Charge transfer with four strictly correlated electrons on 10 sites of a triangular lattice

A finite lattice model has four electrons, at most one per site. Along two unit vectors at 60°, the sites are A (1,0), B (2,0), C (0,1), D (6,0), E (5,1), F (6,1), G (4,2), H (5,2), J (4,3), K (6,3):

   A B       D
  C         E F
           G H
            J   K

The gate-screened pair energy 100(1/r − 1/√(r² + 36)) is rounded to w = 84, 42, 34, 23, 18, 14, 13, 11, 9, 9, 7, 7, 6, 6, 5, 5, 3, 3 at squared distances r² = 1, 3, 4, 7, 9, 12, 13, 16, 19, 21, 25, 27, 28, 31, 36, 37, 49, 52. For 0 ≤ x ≤ 0.95 the mean occupations are ρ = A 0.95 − x, B 0.6, C 0.8, D 0.3, E 0.3, F 0.25, G 0.3, H 0.25, J 0.25, K x. A plan is a mixture of configurations (lists of occupied sites) with these means, and V(x) is the least mean repulsion of any plan.

The pair energies are
   B  C  D  E  F  G  H  J  K
A 84 84  7  9  6  9  6  7  3
B    42 11 13  9 14  9  9  5
C        6  7  5  9  6  6  3
D          84 84 34 42 23 18
E             84 84 84 42 23
F                42 84 34 34
G                   84 84 23
H                      84 42
J                         34

Lower bounds. For a potential u on the sites, let c be the least of repulsion minus summed u over the 210 configurations. Averaging over a plan gives V(x) ≥ c + Σ u_i ρ_i(x), a line of slope u_K − u_A. Each u below is optimal at the stated x, and a configuration that attains c is in brackets.
1. At x = 0, u = (146, 110, 102, 30, 52, 36, 42, 44, 26, 0) has c = 239 − 410 = −171 (ABCE) and Σuρ = 350 − 146x, so V ≥ 179 − 146x.
2. At x = 0.95, u = (1, 10, 0, 20, 45, 43, 35, 59, 32, 18) has c = 94 − 74 = 20 (ADGK) and Σuρ = 70.45 + 17x, so V ≥ 90.45 + 17x.
3. Lines 1 and 2 cross at x ≈ 0.54, where u = (88, 53, 46, 9, 38, 24, 41, 52, 26, 0) has c = 138 − 182 = −44 (ABGK) and Σuρ = 204.1 − 88x, so V ≥ 160.1 − 88x.
4. Lines 1 and 3 cross at x ≈ 0.33, where u = (133, 97, 89, 17, 39, 25, 40, 44, 26, 0) has c = 231 − 363 = −132 (ABCH) and Σuρ = 308.3 − 133x, so V ≥ 176.3 − 133x.
5. Lines 2 and 3 cross at x ≈ 0.66, where u = (39, 4, 38, 9, 46, 32, 41, 60, 26, 0) has c = 151 − 146 = 5 (ACDH) and Σuρ = 128.15 − 39x, so V ≥ 133.15 − 39x.
6. Lines 1 and 4 cross at x ≈ 0.21, where u = (135, 99, 91, 19, 41, 25, 42, 44, 26, 0) has c = 231 − 369 = −138 (ABCH) and Σuρ = 314.8 − 135x, so V ≥ 176.8 − 135x.
7. Lines 3 and 4 cross at x = 0.36, where u = (97, 61, 53, 17, 39, 25, 40, 44, 26, 0) has c = 159 − 219 = −60 (ABDH) and Σuρ = 223.7 − 97x, so V ≥ 163.7 − 97x.
8. Lines 2 and 5 cross at x ≈ 0.76, where u = (1, 10, 0, 20, 52, 43, 42, 66, 32, 11) has c = 94 − 74 = 20 (ADGK) and Σuρ = 76.4 + 10x, so V ≥ 96.4 + 10x.

Upper bounds. At both ends, and wherever the highest line changes, a plan attains it:
x = 0: 0.25 ACFG + 0.2 ABCE + 0.15 ABCH + 0.15 ABDJ + 0.05 ABDH + 0.05 ACDG + 0.05 ACDH + 0.05 ACEJ + 0.05 BCEJ costs 0.25·155 + 0.2·239 + 0.15·231 + 0.15·141 + 0.05·159 + 0.05·149 + 0.05·151 + 0.05·155 + 0.05·119 = 179.
Lines 1 and 6, x = 2.2/11 = 0.2: 0.25 ACFG + 0.15 ABCH + 0.15 ABDJ + 0.15 BCEK + 0.1 ACDH + 0.1 BCEJ + 0.05 ABEK + 0.05 ACDG costs 0.25·155 + 0.15·231 + 0.15·141 + 0.15·93 + 0.1·151 + 0.1·119 + 0.05·137 + 0.05·149 = 149.8.
Lines 6 and 4, x = 0.5/2 = 0.25: 0.25 ACFG + 0.2 BCEK + 0.15 ABDJ + 0.15 ACDH + 0.1 ABCH + 0.1 BCEJ + 0.05 ABGK costs 0.25·155 + 0.2·93 + 0.15·141 + 0.15·151 + 0.1·231 + 0.1·119 + 0.05·138 = 143.05.
Lines 4 and 7, x = 12.6/36 = 0.35: 0.25 ACDH + 0.2 BCEK + 0.15 ABGK + 0.15 ACFG + 0.1 BCEJ + 0.05 ABFJ + 0.05 BCDJ + 0.05 BCFJ costs 0.25·151 + 0.2·93 + 0.15·138 + 0.15·155 + 0.1·119 + 0.05·149 + 0.05·97 + 0.05·105 = 129.75.
Lines 7 and 3, x = 3.6/9 = 0.4: 0.25 ACDH + 0.2 BCEK + 0.15 ABGK + 0.15 BCFJ + 0.1 ACFG + 0.1 BCEJ + 0.05 ADGK costs 0.25·151 + 0.2·93 + 0.15·138 + 0.15·105 + 0.1·155 + 0.1·119 + 0.05·94 = 124.9.
Lines 3 and 5, x = 26.95/49 = 0.55: 0.2 ADGK + 0.2 BCEK + 0.15 BCFJ + 0.15 BCHK + 0.1 ACDH + 0.1 ACFG + 0.1 BCEJ costs 0.2·94 + 0.2·93 + 0.15·105 + 0.15·107 + 0.1·151 + 0.1·155 + 0.1·119 = 111.7.
Lines 5 and 8, x = 36.75/49 = 0.75: 0.2 BCEK + 0.15 BCFJ + 0.15 BCHK + 0.1 ADGK + 0.1 AFGK + 0.1 BCDH + 0.1 CDGK + 0.1 CEJK costs 0.2·93 + 0.15·105 + 0.15·107 + 0.1·94 + 0.1·117 + 0.1·116 + 0.1·93 + 0.1·115 = 103.9.
Lines 8 and 2, x = 5.95/7 = 0.85: 0.2 BCEK + 0.2 CDGK + 0.15 BCFJ + 0.15 BCHK + 0.1 AFGK + 0.1 BDHK + 0.1 CEJK costs 0.2·93 + 0.2·93 + 0.15·105 + 0.15·107 + 0.1·117 + 0.1·127 + 0.1·115 = 104.9.
x = 0.95: 0.2 BCEK + 0.2 CFGK + 0.15 BCHK + 0.1 BDHK + 0.1 BDJK + 0.1 CDGK + 0.1 CEJK + 0.05 BCFJ costs 0.2·93 + 0.2·116 + 0.15·107 + 0.1·127 + 0.1·100 + 0.1·93 + 0.1·115 + 0.05·105 = 106.6.
Mixing neighbouring plans attains it in between, so V is exact throughout. Its greatest sag below its end-to-end chord is 25.38, and relative to that the largest gap was 50% with 2 lines, 22% with 3 or 4 and 2.4% with 5 to 7.

At a kink two potentials are optimal, so their difference stops a combination of counts n from fluctuating:
x | slope | in every optimal plan
0.2 | −146 → −135 | n(GHJK) = 1
0.25 | −135 → −133 | n(FHJK) = 1
0.35 | −133 → −97 | n(ABC) = 2
0.4 | −97 → −88 | 16n(H) + 9n(G) + 8n(JK) + 7n(EF) + n(C) − n(A) = 16, and also n(ABDEF) = 2
0.55 | −88 → −39 | 8n(EFH) − 8n(C) − 49n(AB) = −49, and also n(AB) = 1
0.75 | −39 → 10 | 5n(DFK) − 5n(G) − 44n(AC) = −39, and also n(AC) = 1
0.85 | 10 → 17 | n(K) − n(EGH) = 0
For any bias b between −88 and −39, V(x) − bx is least at x = 0.55.